Cutting a C₂₁H₁₃ radical with one pentagon, three hexagons and one heptagon into fragments: lower bounds in the Hubbard model

The molecule is C₂₁H₁₃, with the SMILES [CH]1C=Cc2cc3cc4ccccc4cc3c3c2C(=C1)C=C3. Its 21 carbons, numbered in that order, have one π orbital each, and the 25 bonds are 1–2–…–19, 20–21, 1–19, 4–17, 6–15, 8–13, 16–21 and 18–20. The Hamiltonian is H = −t Σ hᵢⱼ + U Σ nᵢ↑nᵢ↓, where hᵢⱼ = Σσ (c†ᵢσ cⱼσ + h.c.) hops along a bond. Here t = 1 and U = 3, so energies are in units of t.

We bound E₀, the lowest energy of this finite lattice model with 21 π electrons, using interacting pieces of at most seven atoms.

Bounds are rounded outwards (lower ones down, upper ones up), unless marked “about”. Gaps and percentages come from the printed numbers.

From above, the best determinant found gives −14.157 and a matrix-product state of bond dimension 300 gives E₀ ≤ −16.315, with a hopping energy of −25.7. For a lower bound, put xᵢ = nᵢ − 1 and qᵢ = xᵢ²/2. Since Σxᵢ = 0, the on-site terms equal 3Σqᵢ, and any multiple μΣxᵢ can be subtracted. If H is cut into pieces, E₀ is at least the sum of their lowest eigenvalues, each taken over all electron numbers N and spins S (Anderson's bound).

Start with the stars (an atom and its neighbours). Each term is shared equally among those of the 21 pieces that contain it. Here μ = 0. Like pieces share a row.

piece | how many | N, S | energy ≥
−(1/2)(h₁₂ + h₂₃) + q₁ + q₂ + q₃ | 4 | 3, 1/2 | −0.9101
−(1/2)(h₁,₁₉ + h₁₈,₁₉) + q₁ + q₁₉ + (3/4)q₁₈ | 6 | 3, 1/2 | −0.9389
−(1/2)(h₃₄ + h₄₅ + h₄,₁₇) + q₃ + q₅ + (3/4)(q₄ + q₁₇) | 5 | 4, 1 | −1.2426
−(1/2)(h₄₅ + h₅₆) + (3/4)(q₄ + q₆) + q₅ | 3 | 3, 1/2 | −0.9672
−(1/2)(h₄,₁₇ + h₁₆,₁₇ + h₁₇,₁₈) + (3/4)(q₄ + q₁₆ + q₁₇ + q₁₈) | 1 | 4, 1 | −1.2903
−(1/2)(h₆,₁₅ + h₁₄,₁₅ + h₁₅,₁₆) + (3/4)(q₆ + q₁₅ + q₁₆) + q₁₄ | 2 | 4, 1 | −1.2667

So E₀ ≥ −4×0.9101 − 6×0.9389 − 5×1.2426 − 3×0.9672 − 1.2903 − 2×1.2667 = −22.2121. The pieces' ground states disagree: ⟨h₁₆,₂₁⟩ is 1.04 in {15, 16, 17, 21} but 1.37 in {16, 20, 21} (the trial state has 0.83), and ⟨q₁₇⟩ is 0.103 in {15, 16, 17, 21} but 0.205 in {4, 16, 17, 18} (the trial state has 0.162). Moving a little of a term to the piece where it contributes the higher energy raises the sum.

The next table tunes the shares, then adds a free-electron piece that spans the whole graph (its minimum is −Σ|one-electron levels|), and then lets overlapping pieces trade terms Sᵢ·Sⱼ, xᵢxⱼ and longer hops that cancel in the sum. Each entry has its own tuned μ.

pieces | how many | atoms in each | equal | tuned | free piece | trades | gap/hopping energy | seconds
bonds | 25 | 2 | −36.72 | −36.68 | −25.49 | −25.49 | 36% | 8.0
stars | 21 | 3–4 | −22.22 | −19.82 | −19.81 | −19.70 | 13% | 11
connected triples | 37 | 3 | −24.63 | −22.95 | −21.50 | −21.38 | 20% | 27
pentagons, hexagons and heptagons | 5 | 5–7 | −20.08 | −19.95 | −19.42 | −19.25 | 11% | 77
connected sets of four | 63 | 4 | −24.59 | −19.57 | −19.56 | −18.66 | 9.1% | 190
bonds with all their neighbours | 25 | 4–6 | −21.93 | −19.17 | −19.16 | −17.82 | 5.9% | 100

For the bonds with all their neighbours, the three steps remove 49%, 0.2% and 24% of the equal shares' gap. The connected sets of four end above the pentagons, hexagons and heptagons, although the latter have up to seven atoms. Without the free piece, the tuned bonds do worse than simply dropping U, which gives about −28.98.

Here is a whole certificate on the pentagons, hexagons and heptagons, with the shares from the column “free piece” rounded. Here μ = 0. A piece's slack is its mean in the trial state less its bound.

piece | copies | N, S | energy ≥ | slack
−(h₁₂ + h₁,₁₉ + h₂₃) − 0.8(h₃₄ + h₁₈,₁₉) − 0.4(h₄,₁₇ + h₁₇,₁₈) + 3(q₁ + q₂ + q₃ + q₁₉) + 1.8q₄ + 0.9q₁₇ + 1.6q₁₈ − 0.1x₁₈ | 1 | 7, 1/2 | −3.651 | 0.417
−0.7(h₄₅ + h₅₆) − 0.3(h₄,₁₇ + h₆,₁₅ + h₁₆,₁₇) − 0.4h₁₅,₁₆ + 1.2(q₄ + q₁₇) + 3q₅ + 1.6q₆ + 1.5q₁₅ + q₁₆ − 0.1x₁₆ | 1 | 6, 0 | −1.856 | 0.646
−0.6(h₆₇ + h₁₃,₁₄ + h₁₄,₁₅) − 0.3(h₆,₁₅ + h₈,₁₃) − 0.7h₇₈ + 1.4q₆ + 3(q₇ + q₁₄) + 1.3(q₈ + q₁₃) + 1.5q₁₅ | 1 | 6, 0 | −2.061 | 0.579
−0.7(h₈₉ + h₁₂,₁₃) − 0.3h₈,₁₃ − (h₉,₁₀ + h₁₀,₁₁) − 0.9h₁₁,₁₂ + 1.7(q₈ + q₁₃) + 3(q₉ + q₁₀ + q₁₁ + q₁₂) | 1 | 6, 0 | −3.216 | 0.399
−0.4h₁₆,₁₇ − 0.7h₁₆,₂₁ − 0.5h₁₇,₁₈ − 0.8h₁₈,₂₀ − h₂₀,₂₁ + 2q₁₆ + 0.9q₁₇ + 1.4q₁₈ + 3(q₂₀ + q₂₁) + 0.1(x₁₆ + x₁₈) | 1 | 5, 1/2 | −2.236 | 0.377
−0.2(h₃₄ + h₁₈,₁₉ + h₁₈,₂₀) − 0.3(h₄₅ + h₄,₁₇ + h₅₆ + h₇₈ + h₈₉ + h₁₂,₁₃ + h₁₆,₁₇ + h₁₆,₂₁) − 0.4(h₆₇ + h₆,₁₅ + h₈,₁₃ + h₁₃,₁₄ + h₁₄,₁₅) − 0.1(h₁₁,₁₂ + h₁₇,₁₈) − 0.6h₁₅,₁₆ | 1 | free | −6.554 | 0.840

So E₀ ≥ −3.651 − 1.856 − 2.061 − 3.216 − 2.236 − 6.554 = −19.574. The slacks add up to 3.258, which is this certificate's gap up to rounding, and 26% of that lies in the free piece. The best entry in the table of all the cuts gives −17.82 ≤ E₀ ≤ −16.315.